Flux 0 or π in the attractive Hubbard model on the triangular necklace

Spin-½ electrons move on an infinite one-dimensional lattice with sites A, B and C in each cell. Each cell's bonds, with the far end's cell offset in brackets, are of three types:
  α (in triangles): A–B, A–C, with t = 1
  β (in triangles): B–C, with t = 1
  γ (backbone): A–A(1), with t = 0.25
Coordination numbers are 4 for A, and 2 for B and C.

  H = −Σ_bonds t T_ij + Σ_sites U d_i,

with T_ij = Σ_σ (c†_iσ c_jσ + h.c.), n_i = n_i↑ + n_i↓ and d_i = n_i↑ n_i↓. Here U = −4. In a second model t has the opposite sign on A–B, in every cell. Which has the lower ground-state energy per site e, at n = 1/3, 2/3, 1, 4/3 and 5/3 electrons per site?

Bounds are rounded outwards (lower ones down, upper ones up), and a tiny safety margin can shift even round values. Gaps come from the printed numbers.

Only the product of signs around a ring matters. The mean diagonal element of the k-th power of the matrix −t_ij sums closed walks of k steps. For k = 2 to 5 it is 49/24, −2, 2435/384 and −125/12 in the first model, and 49/24, 2, 2435/384 and 125/12 in the second, so rings of three sites tell them apart.

Lower bounds come from Anderson's argument. In a symmetry-averaged state equivalent terms have equal means, so one cell of H − μ Σ n_i has the same mean as any cluster operator h with the same total coefficient for each type of term. That mean is at least the lowest level of h over all particle numbers. The equivalent sites are B ~ C. In the second model the symmetries may change signs of c, so within a type a hopping on a reversed bond counts with a minus sign. The coefficients are optimized on the sites A0 B0 C0 A1, and then on A0 A1 B1 C1 A2 B2 C2 A3, there with T_ij and S_i·S_j allowed on further pairs (S_i the spin at i), in 6 s a point. Sites are named by position, so B1 is site B of cell 1. Upper bounds are from matrix-product states of bond dimension up to 56. The gap between the two is given relative to the energy that the upper bound gains over uncorrelated sites, filled at random so as to minimize just the on-site terms.

For the first model at n = 1, with sites numbered from 1 as listed, the coefficients on four sites, at μ = −1.564, round to
  h = −2(T_12 + T_13)/2 − T_23 − 0.25 T_14 − 4.127 d_1 + 0.127 d_4 − 8(d_2 + d_3)/2 + 1.626 n_1 − 0.062 n_4 + 3.128(n_2 + n_3)/2.
With 0, 1, 2, … electrons the lowest levels are about 0.00, −0.47, −2.88, −2.956, −2.956, −2.956, −2.89, −2.71, −2.62. The proved minimum gives e ≥ [−2.9560 − 1.564 × 3]/3 ≥ −2.5494.

For the second, the coefficients on four sites, at μ = −2.44, round to
  h = T_12 − T_13 − T_23 − 0.25 T_14 − 4.13 d_1 + 0.13 d_4 − 4 d_2 − 4 d_3 + 2.5 n_1 − 0.06 n_4 + 2.44 n_2 + 2.44 n_3.
The levels are about 0.00, −0.09, −0.27, −0.331, −0.328, −0.327, −0.24, 2.17, 2.64. The proved minimum gives e ≥ [−0.3312 − 2.44 × 3]/3 = −2.5504. A separate certificate, not shown, has less rounded coefficients, and its own minimum over all particle numbers gives −2.5494.

The table's other lower bounds, including all those on 8 sites, come from separate certificates that are not shown. Unless stated otherwise, what follows uses the better lower bound in each row.
n | model | lower bound, 4 sites | lower bound, 8 sites | upper bound | uncorrelated sites | gap
1/3 | first | −1.0174 | −1.0068 | −1.0055 | −0.6667 | 0.38%
1/3 | second | −0.8724 | −0.8609 | −0.8597 | −0.6667 | 0.62%
2/3 | first | −2.0094 | −2.0046 | −2.0044 | −1.3333 | 0.030%
2/3 | second | −1.7227 | −1.7131 | −1.7127 | −1.3333 | 0.11%
1 | first | −2.5494 | −2.5309 | −2.5288 | −2.0000 | 0.40%
1 | second | −2.5494 | −2.5309 | −2.5288 | −2.0000 | 0.40%
4/3 | first | −3.0560 | −3.0464 | −3.0460 | −2.6667 | 0.11%
4/3 | second | −3.3427 | −3.3380 | −3.3377 | −2.6667 | 0.045%
5/3 | first | −3.5391 | −3.5276 | −3.5264 | −3.3333 | 0.62%
5/3 | second | −3.6841 | −3.6735 | −3.6721 | −3.3333 | 0.41%

The second energy minus the first lies, at
  n = 1/3: between −0.8609 + 1.0055 = 0.1446 and −0.8597 + 1.0068 = 0.1471, so the first model is lower.
  n = 2/3: between −1.7131 + 2.0044 = 0.2913 and −1.7127 + 2.0046 = 0.2919, so the first model is lower.
  n = 1: between −2.5309 + 2.5288 = −0.0021 and −2.5288 + 2.5309 = 0.0021, so these bounds do not decide. The energies are in fact equal: up to signs of c the second model reverses every t, and so does particle–hole conjugation.
  n = 4/3: between −3.3380 + 3.0460 = −0.292 and −3.3377 + 3.0464 = −0.2913, so the second model is lower.
  n = 5/3: between −3.6735 + 3.5264 = −0.1471 and −3.6721 + 3.5276 = −0.1445, so the second model is lower.
The 4-site bounds already decide n = 1/3, 2/3, 4/3 and 5/3. By continuity the two energies cross between n = 2/3 and 4/3.